Handy–Bessis bounds for the asymmetric double well 0.25x⁶ − 2x⁴ + x³ + 6x

A particle on the whole line has H = p² + V, with V = 0.25x⁶ − 2x⁴ + x³ + 6x and ħ = 2m = 1. V has a local minimum of −47.8 at x ≈ −2.52; a local minimum of 3.94 at x ≈ 1.94; a local maximum of 5.53 at x ≈ 1.22. Bound the lowest level, E₀.

Bounds, including derived ones, are rounded outwards (lower ones down, upper ones up). Widths come from the printed numbers.

The lowest state has no node, so μₜ = ∫xᵗψ dx are the moments of a positive measure. For a test function h, (H − E)h = R with
  R = −h″ + (0.25x⁶ − 2x⁴ + x³ + 6x − E)h.
At E = E₀, ∫Rψ dx = 0. Taking h = xᵗ gives
  0.25μₜ₊₆ − 2μₜ₊₄ + μₜ₊₃ + 6μₜ₊₁ − Eμₜ − t(t − 1)μₜ₋₂ = 0
With μ₀ = 1, in terms of E, μ₁, μ₂, μ₃, μ₄ and μ₅,
  μ₆ = 4E − 24μ₁ − 4μ₃ + 8μ₄
  μ₇ = 4Eμ₁ − 24μ₂ − 4μ₄ + 8μ₅
  μ₈ = 8 + 32E − 192μ₁ + 4Eμ₂ − 56μ₃ + 64μ₄ − 4μ₅
  μ₉ = −16E + 120μ₁ + 32Eμ₁ − 192μ₂ + 16μ₃ + 4Eμ₃ − 88μ₄ + 64μ₅

Their Hankel matrix must be positive. For instance,
  μ₄μ₆ − μ₅² = 4Eμ₄ − 24μ₁μ₄ − 4μ₃μ₄ + 8μ₄² − μ₅² ≥ 0
Where that fails, some h has R > 0, which the integral above forbids at E₀. At E = −45,
  h = x⁴ + 10x³ + 36x² + 55x + 30.7
  h″ = 12x² + 60x + 72
  R = 0.25x¹⁰ + 2.5x⁹ + 7x⁸ − 5.25x⁷ − 54.325x⁶ − 68x⁵ + 98.6x⁴ + 696.7x³ + 1938x² + 2599.2x + 1309.5
R is positive, with minimum 0.20 at x ≈ −2.53. As h > 0 too, the local energy E + R/h exceeds E, and E₀ > −45 (Barta).
At E = −37,
  h = x⁸ + 14x⁷ + 80x⁶ + 240x⁵ + 407x⁴ + 399x³ + 240.4x² + 114.3x + 42.07
  h″ = 56x⁶ + 588x⁵ + 2400x⁴ + 4800x³ + 4884x² + 2394x + 480.8
  R = 0.25x¹⁴ + 3.5x¹³ + 18x¹² + 33x¹¹ − 44.25x¹⁰ − 294.25x⁹ − 392.9x⁸ + 635.575x⁷ + 4272.7175x⁶ + 10745.8x⁵ + 15083.16x⁴ + 11447.47x³ + 4696.6x² + 2087.52x + 1075.79
R is positive, with minimum 0.16 at x ≈ −2.15. Here h changes sign at x ≈ −3.05 and −1.76. Kept only where h < 0, so that hR < 0, the test function is a trial state of energy below E, so E₀ < −37.
The table has the best bounds found as more moments are used, each with an exactly checked h. Diagonalization guides the search for E. The interval's width is relative to the first excitation energy, E₁ − E₀ ≈ 14.5.

moments up to | matrix size | E₀ | width | seconds
x⁶ | 4 | ≥ −47.8 | — | 0.02
x⁸ | 5 | ≥ −47.8 | — | 0.03
x¹⁰ | 6 | ≥ −43.1 | — | 0.04
x¹² | 7 | [−42.5, −32.8] | 0.67 | 0.05
x¹⁴ | 8 | [−41.4, −37.9] | 0.24 | 0.05
x¹⁶ | 9 | [−40.27, −38.3] | 0.14 | 0.06
x²⁰ | 11 | [−40.00, −39.58] | 0.029 | 0.1
x²⁴ | 13 | [−39.84, −39.734] | 0.0073 | 0.1
x²⁸ | 15 | [−39.786, −39.757] | 0.0020 | 0.2
x³² | 17 | [−39.7815, −39.7745] | 4.8×10⁻⁴ | 0.2
x⁴⁰ | 21 | [−39.77685, −39.77646] | 2.7×10⁻⁵ | 0.4

Any positive factor may multiply both the measure and the test function, which changes the recursion. With moments up to x²⁰, and factors scaled to the diagonalized state's size:

factor | E₀ | width
exp(−0.02x²) | [−40.02, −39.60] | 0.029
exp(−0.04x²) | [−40.03, −39.62] | 0.028
exp(−0.1x²) | [−40.05, −39.65] | 0.028
exp(−0.0014x⁴) | [−40.00, −39.61] | 0.027
exp(−0.003x⁴) | [−40.00, −39.64] | 0.025
exp(−0.01x⁴) | [−39.95, −39.70] | 0.017

With the factor exp(−0.01x⁴),
  R = −h″ + 0.08x³h′ + (0.2484x⁶ − 2x⁴ + x³ + 0.12x² + 6x − E)h
  0.2484μₜ₊₆ − 2μₜ₊₄ + μₜ₊₃ + 0.04(2t + 3)μₜ₊₂ + 6μₜ₊₁ − Eμₜ − t(t − 1)μₜ₋₂ = 0
At E = −42,
  h = x⁶ + 10x⁵ + 37x⁴ + 62x³ + 47.5x² + 19.3x + 9.9
  h′ = 6x⁵ + 50x⁴ + 148x³ + 186x² + 95x + 19.3
  h″ = 30x⁴ + 200x³ + 444x² + 372x + 95
  R = 0.2484x¹² + 2.484x¹¹ + 7.1908x¹⁰ − 3.5992x⁹ − 51.601x⁸ − 71.00588x⁷ + 87.73916x⁶ + 673.22x⁵ + 1908.8x⁴ + 2702.76x³ + 1667.988x² + 498x + 320.8
R is positive, with minimum 0.093 at x ≈ −2.51. Also h > 0, so E₀ > −42.
At E = −38.6,
  h = x⁸ + 16x⁷ + 108x⁶ + 401x⁵ + 896x⁴ + 1237.9x³ + 1041.4x² + 497.01x + 107.14
  h′ = 8x⁷ + 112x⁶ + 648x⁵ + 2005x⁴ + 3584x³ + 3713.7x² + 2082.8x + 497.01
  h″ = 56x⁶ + 672x⁵ + 3240x⁴ + 8020x³ + 10752x² + 7427.4x + 2082.8
  R = 0.2484x¹⁴ + 3.9744x¹³ + 24.8272x¹² + 68.6084x¹¹ + 23.3264x¹⁰ − 369.62564x⁹ − 932.91624x⁸ + 17.777284x⁷ + 6094.753576x⁶ + 20675.624x⁵ + 39347.322x⁴ + 46217.882x³ + 32440.9568x² + 12400.026x + 2052.804
R is positive, with minimum 0.016 at x ≈ −2.22. Here h changes sign at x ≈ −3.24 and −1.69, so E₀ < −38.6.

moments up to | E₀ with this factor | width | seconds
x⁶ | ≥ −47.5 | — | 0.01
x⁸ | [−46.7, 6.1] | 3.6 | 0.03
x¹⁰ | [−43.5, −19.4] | 1.7 | 0.03
x¹² | [−41.3, −32.8] | 0.59 | 0.03
x¹⁴ | [−41.2, −38.9] | 0.16 | 0.04
x¹⁶ | [−40.23, −39.0] | 0.085 | 0.05
x²⁰ | [−39.95, −39.70] | 0.017 | 0.08
x²⁴ | [−39.794, −39.738] | 0.0039 | 0.1
x²⁸ | [−39.785, −39.771] | 9.7×10⁻⁴ | 0.1
x³² | [−39.7781, −39.7752] | 2.0×10⁻⁴ | 0.2
x⁴⁰ | [−39.77675, −39.776623] | 8.8×10⁻⁶ | 0.4

E₀ is concave in the coefficient of x⁶ in V, with slope ⟨x⁶⟩. The same method gives E₀ ≥ −40.27515 at 0.248 and E₀ ≥ −39.28913 at 0.252. The chords to E₀ ≤ −39.776623 at 0.25 put ⟨x⁶⟩ in [243.7, 249.3], and diagonalization gives 246.5.

Let E* be the lowest level for V = 0.25x⁶ − 2x⁴ + x³ + 3x. With test functions exp(−0.01x⁴) h,
  R = −h″ + 0.08x³h′ + (0.2484x⁶ − 2x⁴ + x³ + 0.12x² + 3x − E)h
  0.2484μₜ₊₆ − 2μₜ₊₄ + μₜ₊₃ + 0.04(2t + 3)μₜ₊₂ + 3μₜ₊₁ − Eμₜ − t(t − 1)μₜ₋₂ = 0
  μ₆ = (2500E − 7500μ₁ − 300μ₂ − 2500μ₃ + 5000μ₄)/621
  μ₇ = (2500Eμ₁ − 7500μ₂ − 500μ₃ − 2500μ₄ + 5000μ₅)/621
At E = −36.5,
  h = x⁴ + 10x³ + 36.3x² + 56.6x + 32.45
  h′ = 4x³ + 30x² + 72.6x + 56.6
  h″ = 12x² + 60x + 72.6
  R = 0.2484x¹⁰ + 2.484x⁹ + 7.01692x⁸ − 4.94056x⁷ − 54.09942x⁶ − 70.3x⁵ + 68.364x⁴ + 517.67x³ + 1486.644x² + 2103.25x + 1111.825
R is positive, with minimum 0.051 at x ≈ −2.55. Also h > 0, so E* > −36.5.
At E = −22,
  h = x⁶ + 16x⁵ + 100x⁴ + 306x³ + 482x² + 380x + 123
  h′ = 6x⁵ + 80x⁴ + 400x³ + 918x² + 964x + 380
  h″ = 30x⁴ + 320x³ + 1200x² + 1836x + 964
  R = 0.2484x¹² + 3.9744x¹¹ + 22.84x¹⁰ + 45.0104x⁹ − 63.6712x⁸ − 406.288x⁷ − 513.4468x⁶ + 484.16x⁵ + 3356.96x⁴ + 8057x³ + 10558.76x² + 6893x + 1742
R is positive, with minimum 1.5 at x ≈ −1.79. Here h changes sign at x ≈ −3.00 and −1.59, so E* < −22.
Moments up to x⁴⁰ put E* in [−32.49935, −32.49918], and E* − E₀ in [7.277273, 7.277570].